A Schur complement for the spin-1 XXZ model on a bow tie

The bonds ⟨ij⟩ are 1–2, 1–3, 2–3, 3–4, 3–5, 4–5. H = Σ J [Δ SᵢᶻSⱼᶻ − SᵢˣSⱼˣ − SᵢʸSⱼʸ], in the sector whose total Sᶻ is N below its maximum. Enclose the lowest eigenvalue E₀ for
  N = 5; J = 2; Δ = 3

Bounds, including intermediate ones, are rounded outwards (lower ones down, upper ones up). Percentages come from the rounded numbers as printed.

Label each site by its number m of steps down from Sᶻ = 1, and write each coefficient as ψ times the root of the product of the binomial coefficients C(2, m). No off-diagonal element is positive, so by Perron–Frobenius some ground state is nonnegative and has every symmetry. Up to the site permutations (1 4 2 5) and (1 2), and flipping all spins, the amplitudes (with their weights) are ψ₁ on 22100 (4), ψ₂ on 22010 (16), ψ₃ on 21110 (64), ψ₄ on 21020 (32), ψ₅ on 21011 (64), ψ₆ on 20120 (8), ψ₇ on 20111 (32), ψ₈ on 11111 (32). The weight w counts the configurations that share an amplitude, times that product. H is symmetric for the squared norm Σ wψ², and ⟨H⟩ = Σ wψ(Hψ)/Σ wψ². On the amplitudes, H acts as
  (Hψ)₁ = 12ψ₁ − 8ψ₂
  (Hψ)₂ = −2ψ₁ − 2ψ₂ − 8ψ₃
  (Hψ)₃ = −2ψ₂ − 4ψ₃ − 2ψ₄ − 4ψ₅
  (Hψ)₄ = −4ψ₃ − 14ψ₄ − 4ψ₅ − 2ψ₆ − 4ψ₇
  (Hψ)₅ = −4ψ₃ − 2ψ₄ − 8ψ₅ − 2ψ₇ − 4ψ₈
  (Hψ)₆ = −8ψ₄ − 12ψ₆ − 8ψ₇
  (Hψ)₇ = −4ψ₄ − 4ψ₅ − 2ψ₆ − 6ψ₇ − 4ψ₈
  (Hψ)₈ = −8ψ₅ − 4ψ₇

Single out ψ₄, which has the lowest diagonal entry. Call its index a, and write Hₐₖ for the coefficient of ψₖ in (Hψ)ₐ. The block Q of the other amplitudes has no positive off-diagonal element. So for any positive vector u, it exceeds the diagonal matrix of the ratios dₖ = (Qu)ₖ/uₖ by a sum of squares. Eliminating those amplitudes then proves H ≥ E, if E is below every dₖ and Σₖ HₐₖHₖₐ/(dₖ − E) ≤ Hₐₐ − E. With u = (1, …, 1) the ratios are 4, −12, −10, −18, −20, −16, −12, and E = −23.34 passes:
  8/(−10 + 23.34) + 8/(−18 + 23.34) + 16/(−20 + 23.34) + 16/(−16 + 23.34) ≤ 9.0681 ≤ −14 + 23.34 = 9.34.

With u = (1, 3, 5, 9, 31, 14, 6) the ratios are −12, −16, −62/5, −16, −484/31, −103/7, −64/3, and E = −21.46 passes:
  8/(−62/5 + 21.46) + 8/(−16 + 21.46) + 16/(−484/31 + 21.46) + 16/(−103/7 + 21.46) ≤ 7.4565 ≤ −14 + 21.46 = 7.46.

For an upper bound, ψ = (0, 1, 3, 13, 5, 18, 8, 3) has Hψ = (−8, −26, −60, −282, −106, −384, −168, −72) and ⟨H⟩ = (−416 − 11520 − 117312 − 33920 − 55296 − 43008 − 6912)/(16 + 576 + 5408 + 1600 + 2592 + 2048 + 288) ≤ −21.4227. Second-order perturbation theory, Hₐₐ − Σₖ HₐₖHₖₐ/(Hₖₖ − Hₐₐ), gives −14 − 4/5 − 4/3 − 8 − 2 ≈ −26.133, provably too low.

Hence −21.46 ≤ E₀ ≤ −21.4227, a gap of 0.40% of the trial energy's depth below the best unsymmetrized configuration (at −12). Numerically (uncertified) E₀ ≈ −21.4387, so the lower bound has 57% of the slack.